A lower bound from overlapping impurity models for an 11-site piece of the triangular lattice in the Hubbard model

The sites, with one orbital each, lie on a triangular grid:

       1       2
 3   4   5   6   7
       8       9
    10  11

The 15 nearest-neighbour bonds are 3–4–5–6–7, 10–11, 1–4, 1–5, 2–6, 2–7, 4–8, 5–8, 6–9, 7–9, 8–10 and 8–11. The Hamiltonian is H = −t Σ hᵢⱼ + U Σ nᵢ↑nᵢ↓, where hᵢⱼ = Σσ (c†ᵢσ cⱼσ + h.c.) hops along a bond. Here t = 1 and U = 2, so energies are in units of t.

We bound E₀, the lowest energy of this finite lattice model with 11 electrons, by writing H as small impurity models plus free electrons.

Bounds are rounded outwards (lower ones down, upper ones up, after a tiny safety margin that can shift even round values). Gaps and their percentages come from the printed numbers.

The one-electron levels are −3.108, −2.500, −1.572, −0.362, 0, 0.418, 0.810, 1, 1.401, 1.814 and 2.099, so 11 free electrons leave an open shell, with one in the orbital at 0.418. The best determinant found gives −9.071 and a Lanczos vector of spin 1/2 over 213,444 determinants gives E₀ ≤ −9.698. The difference, 0.627, serves as the correlation energy.

Let P be the spin-summed density matrix of free electrons at a temperature τ. For τ = 0.2, the best of seven tried for single sites, the chemical potential is 0.40 and the occupations, each rounded from its full value, are over 1.99 (×3), 1.96, 1.76, 0.95, 0.23, 0.09, 0.01 and under 0.01 (×2). In P, site i is tied to just one other orbital, its bath fᵢ ∝ Σ Pᵢⱼcⱼ over j ≠ i. Since 2n↑n↓ = (n − 1)² + (n − 1), we take from H, for each site, the two-orbital piece (nᵢ − 1)² − vΣσ(c†ᵢσfᵢσ + h.c.) + a(nᵢ − 1) + b(Σσ f†ᵢσfᵢσ − 1), with fᵢ normalized. What remains has no interaction, and the lowest energies of all the parts add up to a lower bound, although the fᵢ overlap. A piece's lowest energy is taken over all electron numbers. Below, fᵢ is row i of 100P, rounded and without its smallest entries, for the first of the equivalent sites; v, a and b are tuned; and the slack is the piece's mean in the symmetry-averaged trial state less its bound.

sites | fᵢ ∝ | v | a | b | energy ≥ | slack
1 | 46c₅ + 42c₄ − 21c₃ − 10c₈ − 8c₁₀ − 8c₁₁ − 6c₆ − 4c₂ − 4c₉ | 0.26 | −0.25 | −0.12 | −0.2236 | 0.149
2, 9 | 52c₇ − 49c₉ + 42c₆ + 7c₃ − 5c₈ − 4c₁ − 4c₅ − 3c₄ + 3c₁₀ + 3c₁₁ | 0.28 | −0.3 | 0.24 | −0.2936 | 0.067
3 | 72c₄ − 31c₅ − 21c₁ − 13c₆ + 11c₇ + 7c₂ + 7c₉ − 5c₁₀ − 5c₁₁ | 0.22 | −0.47 | −0.12 | −0.1875 | 0.083
4 | 72c₃ + 42c₁ + 37c₅ + 31c₈ − 6c₆ − 6c₁₀ − 6c₁₁ − 3c₂ − 3c₉ | 0.5 | −0.37 | −0.42 | −0.6201 | 0.055
5 | 46c₁ + 45c₆ + 41c₈ + 37c₄ − 31c₃ − 14c₇ − 12c₁₀ − 12c₁₁ − 4c₂ − 4c₉ | 0.34 | 0.28 | 0.2 | −0.3451 | 0.123
6 | 45c₅ + 45c₇ + 42c₂ + 42c₉ − 13c₃ − 8c₁₀ − 8c₁₁ + 7c₈ − 6c₁ − 6c₄ | 0.43 | −0.21 | −0.36 | −0.5031 | 0.123
7 | 52c₂ + 52c₉ + 45c₆ − 14c₅ + 11c₃ − 8c₈ + 6c₁₀ + 6c₁₁ | 0.44 | −0.1 | −0.28 | −0.5176 | 0.107
8 | 50c₁₀ + 50c₁₁ + 41c₅ + 31c₄ − 10c₁ − 8c₇ + 7c₆ − 5c₂ − 5c₉ | 0.53 | −0.18 | −0.5 | −0.6898 | 0.122
10, 11 | 71c₁₁ + 50c₈ − 12c₅ − 8c₁ − 8c₆ − 6c₄ + 6c₇ − 5c₃ + 3c₂ + 3c₉ | 0.48 | −0.02 | −0.47 | −0.6176 | 0.041

The 11 pieces add up to at least −4.9092. H's one-body matrix less theirs has eigenvalues e = −1.718, −1.001, 0.361, 0.538, 0.542, 0.544, 0.546, 0.553, 0.683, 1.267 and 1.687, and the remainder is Σ e(n − 1) over those orbitals. With 11 electrons Σ e(n − 1) is at least −6.015, so E₀ ≥ −6.015 − 4.9092 = −10.9242. The 11 pieces' slacks add up to 0.978, which is 80% of the 1.2262 between this and the upper bound.

With P unrounded, τ sets how far the baths reach. A piece can also be a bond with its baths (orthogonalized to it and each other), any one-body terms and tuned shares of U. Each bound is found and verified in about 0.3 s for sites and 1.3 s for bonds, and gaps are shares of the correlation energy.

τ | neighbours' share of Σ Pᵢⱼ², i ≠ j | E₀ ≥ from 11 sites | gap | E₀ ≥ from 15 bonds | gap
0.1 | 83% | −10.972 | 203% | −10.190 | 78%
0.2 | 87% | −10.901 | 192% | −10.179 | 77%
0.3 | 90% | −10.916 | 194% | −10.173 | 76%
0.5 | 95% | −10.935 | 197% | −10.169 | 75%
0.7 | 97% | −10.934 | 197% | −10.166 | 75%
1 | 99% | −10.945 | 199% | −10.160 | 74%
2 | 99.9% | −10.970 | 203% | −10.168 | 75%

Without baths, the bounds and gaps are −13.798 (654%) for sites, −12.925 (515%) for bonds, −11.185 (237%) for triples and −10.378 (108%) for connected sets of four. At best, −10.160 ≤ E₀ ≤ −9.698. At other U, the best of those temperatures give:

U | best determinant | E₀ ≤ | τ | E₀ ≥ from sites | gap | τ | E₀ ≥ from bonds | gap
0.5 | −13.2393 | −13.2760 | 0.1 | −13.5305 | 693% | 0.1 | −13.3200 | 120%
1 | −11.833 | −11.983 | 0.1 | −12.509 | 351% | 0.1 | −12.120 | 91%
4 | −5.457 | −6.619 | 1 | −8.661 | 176% | 1 | −7.497 | 76%
8 | −2.936 | −3.864 | 2 | −6.075 | 238% | 2 | −4.625 | 82%